Barta's bound for the XY model on a 12-site fragment of the triangular lattice

For 12 spins 1/2, H = Σ (−SᵢˣSⱼˣ − SᵢʸSⱼʸ) over 19 bonds: the path 4–5–…–9, 1–4, 1–5, 2–3, 2–6, 2–7, 3–7, 3–8, 5–10, 6–10, 6–11, 7–11, 8–12, 9–12, 10–11. Bound the lowest energy E with total Sᶻ = 0, and the step from E to the lowest energy with Sᶻ = 1.

Bounds are rounded outwards (lower ones down, upper ones up) unless marked “about”, and the stars' minima are rounded down. Errors and the step's range come from the printed bounds.

Every exchange element is −1/2, though the graph has odd loops, so E ≥ min Hψ/ψ for any ψ > 0 on the 924 configurations with 6 spins down. If a counts antiparallel bonds, ψ = 1 has Hψ/ψ = −0.5a. As a is at most 14 and averages 19×2×6×6/(12×11) = 114/11, −7 ≤ E ≤ −5.181.

Take ψ = tᵃ with t = 1.11. Exchanging an antiparallel bond's spins adds −½t^(the change in a) to the diagonal energy. The worst configuration at each a:
a | configurations | down spins of the worst | Hψ/ψ
14 | 8 | {1,3,6,7,9,10} | −½(2 + 4t⁻¹ + 8t⁻²) ≥ −6.049
13 | 118 | {1,2,6,8,9,10} | −½(7 + 4t⁻¹ + 2t⁻²) ≥ −6.114
12 | 146 | {1,5…9} | −½(2t + 10) ≥ −6.110
11 | 206 | {1,2,5,6,7,9} | −½(3t² + 2t + 6) ≥ −5.959
10 | 200 | {1,3,5,8,9,10} | −½(2t³ + 4t² + 4) ≥ −5.832
9 | 76 | {1,3,4,7,8,11} | −½(t⁴ + 8t²) ≥ −5.688
8 | 80 | {1,3,4,5,7,8} | −½(2t³ + 5t² + 1) ≥ −4.948
7 | 64 | {1,2,3,4,7,8} | −½(3t⁴ + 4t²) ≥ −4.742
6 | 16 | {2,3,6,7,8,9} | −½(t⁴ + t³ + 2t² + 2) ≥ −3.675
5 | 6 | {2,3,6,7,8,11} | −½(t⁵ + 4t²) ≥ −3.307
4 | 2 | {2,3,6,7,10,11} | −½(2t⁵ + 2t³) ≥ −3.053
3 | 2 | {1,4,5,6,10,11} | −½(3t⁴) ≥ −2.278
So E ≥ −6.114. Raising t worsens the row a = 12, and lowering it a = 13. Numerically, those values of a hold 28% and 29% of the true state's weight.

For comparison, a star of d bonds with Sᶻ = m has its lowest level at −Δ/4 − ½√((d+1)²/4 + (Δ² − 1)m²) if |m| ≤ (d − 1)/2, where Δ = 0 is the zz coupling. Its polarized states, at Δd/4, lie higher. H is half the sum of the stars of 2, 3, 4 and 5 bonds around every site, with the minima −½√(1.5² − 1×0.5²), −4/4, −½√(2.5² − 1×0.5²) and −6/4, so E ≥ ½(−4×0.708 − 4×1 − 2×1.225 − 2×1.5) = −6.141.

The eigenvector certifies −5.64876 ≤ E ≤ −5.64875. Barta's and Rayleigh's bounds, each optimized, with parameters counted after symmetry and errors relative to that upper end:
  tᵃ (1 parameter): −6.111 (8.2%) and −5.526 (2.2%)
  a factor per bond (9 parameters): −5.918 (4.8%) and −5.614 (0.62%)
  + pairs at distance 2 (17 parameters): −5.740 (1.6%) and −5.6453 (0.061%)
  + all pairs (21 parameters): −5.695 (0.82%) and −5.64825 (0.0089%)
Rayleigh's best t is about 1.225, and at its unrounded value Barta's bound is about −7.1.

With 5 spins down, such functions give [−5.562, −5.50242]. So by them alone the step lies between −5.562 + 5.64825 = 0.08625 and −5.50242 + 5.695 = 0.19258. That sector's eigenvector certifies [−5.50308, −5.50307], and the two eigenvectors narrow the difference to [0.14567, 0.14569].